Local energies of the spin-(1, ½) XYZ chain with single-ion anisotropy

Each cell n ∈ ℤ has spins aₙ and bₙ of lengths 1 and ½ (ħ = 1), and

H = Σₙ [aˣₙbˣₙ + bˣₙaˣₙ₊₁ + 0.75 (aʸₙbʸₙ + bʸₙaʸₙ₊₁) + 2 (aᶻₙbᶻₙ + bᶻₙaᶻₙ₊₁) + 0.5 (aᶻₙ)²].

Bound the ground-state energy per cell, e, by Barta's inequality with Jastrow functions.

Bounds are rounded outwards (lower ones down, upper ones and ⟨H⟩ up), but values after ≈ are rounded to the nearest. Gaps come from the printed bounds.

Turning every aₙ by π about z leaves no positive off-diagonal element. The ground state is then nonnegative, so for any ψ > 0, e is an average of the local energy Hψ/ψ per cell over configurations, and at least its minimum. For spins of length s and z component m, put ψ = φ Π √binomial(2s, s + m). A step from m to m ± 1 then contributes s ∓ m in place of a square root. A pattern lists the sites in the order a₁, b₁, a₂, … and repeats. In patterns, +, 0 and − are m = 1, 0 and −1.

For φ = 1 the local energy is 2.25 on +↑, −3.25 on +↓, −1 on 0↑, −0.5 on +↑+↓ and −2.125 on +↓0↓, and a search of all patterns finds nothing lower than −3.25.

For φ = Πₙ u^((aᶻₙ)²), lowering aᶻₙ and lowering bᶻₙ multiplies φ by u^(−2aᶻₙ + 1); lowering aᶻₙ and raising bᶻₙ, by u^(−2aᶻₙ + 1); lowering bᶻₙ and lowering aᶻₙ₊₁, by u^(−2aᶻₙ₊₁ + 1); lowering bᶻₙ and raising aᶻₙ₊₁, by u^(2aᶻₙ₊₁ + 1) (with the values before the move).

pattern | local energy | at u = 7/3
+↑ | 2.5 − 0.25u⁻¹ | 2.3929
+↓ | −1.5 − 1.75u⁻¹ | −2.2500
0↑ | −u | −2.3333
+↑+↓ | 0.5 − u⁻¹ | 0.0714
+↓0↓ | −0.75 − 0.875u⁻¹ − 0.5u | −2.2917

Each piece of the local energy depends on at most two consecutive spins, so a configuration is a path through overlapping words, and the lowest is a cycle. The table shows a few, including the lowest from a search of them all, the pattern 0↑, so e ≥ −7/3 ≈ −2.3333.

For φ = Πₙ u^((aᶻₙ)²) v^(2 (aᶻₙbᶻₙ + bᶻₙaᶻₙ₊₁)), lowering aᶻₙ and lowering bᶻₙ multiplies φ by u^(−2aᶻₙ + 1) v^(−2bᶻₙ₋₁ − 2aᶻₙ − 2aᶻₙ₊₁ + 1); lowering aᶻₙ and raising bᶻₙ, by u^(−2aᶻₙ + 1) v^(−2bᶻₙ₋₁ + 2aᶻₙ + 2aᶻₙ₊₁ − 1); lowering bᶻₙ and lowering aᶻₙ₊₁, by u^(−2aᶻₙ₊₁ + 1) v^(−2aᶻₙ − 2aᶻₙ₊₁ − 2bᶻₙ₊₁ + 1); lowering bᶻₙ and raising aᶻₙ₊₁, by u^(2aᶻₙ₊₁ + 1) v^(−2aᶻₙ − 2aᶻₙ₊₁ + 2bᶻₙ₊₁ − 1).

pattern | local energy | at u = 9/10, v = 2/3
+↑ | 2.5 − 0.25u⁻¹v⁻⁴ | 1.0938
+↓ | −1.5 − 1.75u⁻¹v⁴ | −1.8841
0↑ | −u | −0.9000
+↑+↓ | 0.5 − 0.125u⁻¹v⁻² − 0.875u⁻¹v² | −0.2446
+↑−↓ | 0.5 − 0.875u⁻¹v⁻² − 0.125u⁻¹v² | −1.7492
0↑0↓ | −0.875uv⁻² − 0.125uv² | −1.8219

With words of four spins, the search finds no cycle below the pattern +↓, so e ≥ −2747/1458 ≈ −1.8841.

For φ = Πₙ u^((aᶻₙ)²) v^(2 (aᶻₙbᶻₙ + bᶻₙaᶻₙ₊₁)) w^(aᶻₙaᶻₙ₊₁) t^(2 bᶻₙbᶻₙ₊₁), lowering aᶻₙ and lowering bᶻₙ multiplies φ by u^(−2aᶻₙ + 1) v^(−2bᶻₙ₋₁ − 2aᶻₙ − 2aᶻₙ₊₁ + 1) w^(−aᶻₙ₋₁ − aᶻₙ₊₁) t^(−2bᶻₙ₋₁ − 2bᶻₙ₊₁); lowering aᶻₙ and raising bᶻₙ, by u^(−2aᶻₙ + 1) v^(−2bᶻₙ₋₁ + 2aᶻₙ + 2aᶻₙ₊₁ − 1) w^(−aᶻₙ₋₁ − aᶻₙ₊₁) t^(2bᶻₙ₋₁ + 2bᶻₙ₊₁); lowering bᶻₙ and lowering aᶻₙ₊₁, by u^(−2aᶻₙ₊₁ + 1) v^(−2aᶻₙ − 2aᶻₙ₊₁ − 2bᶻₙ₊₁ + 1) w^(−aᶻₙ − aᶻₙ₊₂) t^(−2bᶻₙ₋₁ − 2bᶻₙ₊₁); lowering bᶻₙ and raising aᶻₙ₊₁, by u^(2aᶻₙ₊₁ + 1) v^(−2aᶻₙ − 2aᶻₙ₊₁ + 2bᶻₙ₊₁ − 1) w^(aᶻₙ + aᶻₙ₊₂) t^(−2bᶻₙ₋₁ − 2bᶻₙ₊₁).

pattern | local energy | at u = 9/8, v = 5/7, w = 14/11, t = 15/16
+↑ | 2.5 − 0.25u⁻¹v⁻⁴w⁻²t⁻² | 1.9004
+↓ | −1.5 − 1.75u⁻¹v⁴w⁻²t⁻² | −1.78442
0↑ | −ut⁻² | −1.2800
+↑+↓ | 0.5 − 0.125u⁻¹v⁻²w⁻²t² − 0.875u⁻¹v²w⁻²t² | 0.1665
+↑−↓ | 0.5 − 0.875u⁻¹v⁻²w²t² − 0.125u⁻¹v²w²t² | −1.7510
0↑0↓ | −0.875uv⁻²t² − 0.125uv²t² | −1.7588
+↓0↑0↓ | −0.5 − (7/12)u⁻¹v² − (7/24)(uv⁻²wt² + uw⁻¹) − (1/24)(uv²w⁻¹t² + uv⁴w) | −1.7738
0↑−↑0↓−↓ | 0.25 − 0.0625u⁻¹v⁻² − 0.4375u⁻¹v² − 0.21875uv⁻⁴w² − 0.25uw⁻² − 0.03125uv⁴w² | −1.7771

With words of six spins, the search finds no cycle below the pattern +↓, so e ≥ −1.7845.

A matrix-product state of bond dimension 32 gives e ≤ −1.7156. Each row below optimizes one factor for every product of z components of its type and of even degree. Distances count places in the order above. The factors printed above were simplified, so a row of the same type can do better. A gap is the distance to −1.7156 as a fraction of that bound's depth below the infinite-temperature energy of 1/3.

products | factors | e ≥ | gap | some lowest patterns | ⟨H⟩ in ψ | time
one site | 1 | −2.271 | 27% | 0↓, −↑ | −0.318 | 0.01 s
pairs, distance ≤ 1 | 3 | −1.862 | 7.1% | −↑, +↑−↓, +↓−↑ | −1.444 | 0.02 s
pairs, distance ≤ 2 | 5 | −1.781 | 3.2% | +↓, −↑, +↑−↓ | −1.415 | 0.02 s
pairs, distance ≤ 3 | 7 | −1.764 | 2.4% | +↓, −↑, +↑−↓ | −1.487 | 0.04 s
pairs, distance ≤ 4 | 9 | −1.753 | 1.8% | +↓, −↑, +↑−↓ | −1.483 | 0.2 s
degree ≤ 4, distance ≤ 2 | 9 | −1.745 | 1.4% | +↓, 0↓, −↑ | −1.542 | 0.06 s
degree ≤ 4, distance ≤ 3 | 19 | −1.732 | 0.80% | +↑, +↓, −↑ | −1.529 | 0.2 s

So local energies and that state give −1.732 ≤ e ≤ −1.7156. The lower bound comes from the optimized factors of the row “degree ≤ 4, distance ≤ 3”, by a separate certificate that is not printed. For comparison, locally translation-invariant density matrices on six spins give e ≥ −1.7168 (0.4 s), a gap of 0.0012, which is 14 times narrower than the 0.0164 of local energies. Altogether, with those density matrices, −1.7168 ≤ e ≤ −1.7156.